Three charges in a plane, antisymmetric: from a local energy fitted at a few configurations to a proof

Particles 1, 2 and 3 move in the xy plane with masses 1, 1 and 4 and charges −1, −1 and 4, and their centre of mass is at rest. The distances of 1 and 2 from 3 are a and b, and from each other u. Throughout, ∇² stands for Σ∇ᵢ²/mᵢ and ∇f·∇g for Σ∇ᵢf·∇ᵢg/mᵢ, summed over the moving particles. E is the lowest level with orbital angular momentum 0 whose spatial wave function is antisymmetric in 1 and 2 and even under y → −y. In units with ħ = 1, in which the Coulomb energy of unit charges at unit distance is 1,
  H = −∇²/2 + V, with V = −4/a − 4/b + 1/u.
A large variational calculation gives E ≈ −27.4230 (computed), and the continuum for this symmetry starts at −25.6. The task is to prove a lower bound without a basis set.

Use Hylleraas's coordinates s = a + b, t = a − b and u. Let p = ab, and let c = (a² + b² − u²)/(2ab) be the cosine of the angle at 3. So V = 1/u − 4s/p, and the configurations are |t| ≤ u ≤ s. The lowest state is unique and has no nodes beyond those that its symmetry forces, so it is χ times a function of s, t and u that is even in t, where χ = st. As ∇²χ = 0, ∇²(χf) = χΔf, where Δf = ∇²f + 2∇χ·∇f/χ. Then
  |∇s|² = 5/2 + c/2, |∇t|² = 5/2 − c/2, |∇u|² = 2, ∇s·∇t = 0, ∇s·∇u = s(1 − c)/u, ∇t·∇u = t(1 + c)/u, Δs = 5/s + 5s/(4p) + c/s, Δt = 5/t − 5t/(4p) − c/t, Δu = 6/u.

The local energy of φ = χ exp(−S) is
  W = Hφ/φ = V + ΔS/2 − |∇S|²/2.
For any state ψ of this form, integration by parts gives ⟨ψ|H − W|ψ⟩ = ∫|∇ψ − ψ∇φ/φ|²/2 ≥ 0, so E ≥ inf W (Barta's inequality). Here S must be finite inside the region. It may have cusps, but no kink across a surface, which would add a delta function to W. It is easy to choose the coefficients that maximize the lowest W on a sample of configurations, but that proves nothing, since the optimum tends to push W down wherever it is not sampled. So minimize W numerically to find a counterexample, a simple configuration where W is lower, add it to the sample, and optimize again. The coefficients are rounded one at a time, optimizing the rest again. Rounding can lower W a little. The final bound is a round number just below inf W, and its gap to E comes from the printed numbers. Where W can diverge, the constraint is that its leading coefficient is not negative. Limits are for ε → 0⁺.

Take S = αs + βu + γt²/s + δ ln(0.5 + s), for which
  W = 5(α + 3γ)/(2s) + (3β + 1)/u − β² + (5α − 32)s/(8p) − 2βγt²(1 + c)/(su) − 15γt²/(8sp) + (α − 3γ)c/(2s) − 5γ²t²/s² + γ²t²c/s² + 5δ/(2s(0.5 + s)) + 5δs/(8p(0.5 + s)) + δc/(2s(0.5 + s)) − 5δ/(4(0.5 + s)²) − δc/(4(0.5 + s)²) − 5(α − γt²/s² + δ/(0.5 + s))²/4 − βs(1 − c)(α − γt²/s² + δ/(0.5 + s))/u − c(α − γt²/s² + δ/(0.5 + s))²/4.
The last two terms of S were picked by scanning about 30 simple ones, with constants sized from the variational wave function. That scan already optimized S over all configurations, and proved E ≥ −32.5 with
  S = 3.52s + 0.4u − 0.96t²/s + ln(0.5 + s).
Here the coefficients are found again from a sample, and the known optimum's gap to E sets how finely to round, and when to stop.

Begin with a sample of typical configurations, drawn at random from the variational wave function and moved to the nearest points of a coarse grid:
  s = 1.8, t = 0.6, u = 1.2 (76° apart as seen from 3): W ≈ −9.167 + 3.021α + 2.5β + 3.438γ + 1.065δ − (1.146α + 0.491β − 0.1273γ + 0.4981δ)² − (0.8712β + 0.2391γ)² − (0.686γ)²
  s = 1.1, t = 0.6, u = 1 (120° apart as seen from 3): W ≈ −19.7 + 5.28α + 3β + 4.62γ + 2.86δ − (1.06α + 0.781β − 0.315γ + 0.662δ)² − (0.624β + 0.259γ)² − (1.25γ)²
  s = 1.24, t = 0.6, u = 1.2 (147° apart as seen from 3): W ≈ −16 + 4.31α + 2.5β + 5.21γ + 2.13δ − (1.02α + 0.929β − 0.239γ + 0.586δ)² − (0.371β + 0.108γ)² − (1.16γ)²
  s = 0.74, t = 0.6, u = 0.7 (113° apart as seen from 3): W ≈ −61.68 + 12.98α + 4.286β − 8.532γ + 9.717δ − (1.074α + 0.6821β − 0.7061γ + 0.8661δ)² − (0.7313β + 0.5836γ)² − (1.789γ)²
  s = 1.04, t = 0.6, u = 1 (141° apart as seen from 3): W ≈ −22.06 + 5.635α + 3β + 4.73γ + 3.214δ − (1.028α + 0.8974β − 0.3421γ + 0.6675δ)² − (0.4413β + 0.1774γ)² − (1.375γ)²

Round 1. The best coefficients for the sample are about δ = 3.9, γ = 0.29, β = −2.2 and α = 3.1, and the lowest W in it is then −22.8. That is above the computed E, so W must be lower somewhere else.
A counterexample is s = 2 + ε, t = ε, u = ε (particles 1 and 2 together), where
  εW → 3β + 1.
With these coefficients that is −5.6, so W → −∞. Add it to the sample.

Round 2. The best coefficients for the sample are about δ = 0.002, γ = 0, β = −0.33 and α = 4.9, and the lowest W in it is then −25.0. That is above the computed E, so W must be lower somewhere else.
A counterexample is s = ε + ε², t = ε, u = ε (both at 3, in line on the same side of 3), where
  ε²W → 5α/4 − 15γ/4 + 5δ/2 − 8.
With these coefficients that is −1.9, so W → −∞. Add it to the sample.

Round 3. The best coefficients for the sample are about δ = 0.9, γ = −0.044, β = −0.33 and α = 4.47, and the lowest W in it is then −25.1. That is above the computed E, so W must be lower somewhere else.
A counterexample is s = 1/ε + ε, t = 1/ε, u = 1/ε (particle 2 at 3, particle 1 far away, in line on the same side of 3), where
  εW → 5α/4 − 15γ/4 − 8.
With these coefficients that is −2.2, so W → −∞. Add it to the sample.

Round 4. The best coefficients for the sample are about δ = 0, γ = −0.58, β = −0.33 and α = 4.68, and the lowest W in it is then −26.0. That is above the computed E, so W must be lower somewhere else.
A counterexample is s = ε, t = 0, u = ε (both at 3, in line on opposite sides of 3), where
  εW → 9α/2 + 3β + 9γ + 9δ − 15.
With these coefficients that is −0.15, so W → −∞. Add it to the sample.

Round 5. The best coefficients for the sample are about δ = 0.02, γ = −0.58, β = −0.32 and α = 4.67, and the lowest W in it is then −26.0. That is above the computed E, so W must be lower somewhere else.
A counterexample is s = 1/ε + 0.5, t = 1/ε, u = 1/ε (particle 1 far away, in line on the same side of 3), where
  W → −1.5α² + 3αγ − β² − 4βγ − 5.5γ² + 2.5α − 7.5γ − 16.
With these coefficients that is −43.5. Add it to the sample.

Round 6. The best coefficients for the sample are about δ = 1.7, γ = −1.1, β = 0.051 and α = 3.1, and the lowest W in it is then −31.1.
A counterexample is s = 0.3, t = 0, u = 0.3 (in line on opposite sides of 3), where
  W ≈ −50 + 15α + 10β + 30γ + 17.2δ − (α + β + 1.25δ)².
With these coefficients that is −34.6. Add it to the sample.

Round 7. The best coefficients for the sample are about δ = 1.9, γ = −1.03, β = 0.29 and α = 3.31, and the lowest W in it is then −31.4.
A counterexample is s = 1.2, t = 1, u = 1 (in line on the same side of 3), where
  W ≈ −42.64 + 9.318α + 3β − 9.205γ + 4.962δ − (1.225α − 0.8505γ + 0.7204δ)² − (β + 1.667γ)².
With these coefficients that is −33.7. Add it to the sample.

Round 8. The best coefficients for the sample are about δ = 1.5, γ = −1, β = 0.48 and α = 3.4, and the lowest W in it is then −31.5.
A counterexample is s = 0.7, t = 0.5, u = 0.7 (in line on opposite sides of 3), where
  W ≈ −45.24 + 10.15α + 4.286β + 1.696γ + 7.763δ − (α + β − 0.5102γ + 0.8333δ)² − (1.75γ)².
With these coefficients that is −33.6. Add it to the sample.

Round 9. The best coefficients for the sample are about δ = 1.3, γ = −1, β = 0.28 and α = 3.4, and the lowest W in it is then −32.0.
No configuration is much lower now. With S = 3.4s + 0.28u − t²/s + 1.3 ln(0.5 + s), the inequality W ≥ −32.8, with its denominators cleared, was verified rigorously for all configurations by Bernstein subdivision. That proves E ≥ −32.8, which leaves a gap of 5.4 to the computed E. This bound is worse than the −32.5 that the scan had already proved. Without rounding, the lowest W in the sample could reach −32.0 (computed). So no coefficients can give more than about that, and the rest of the gap needs more terms.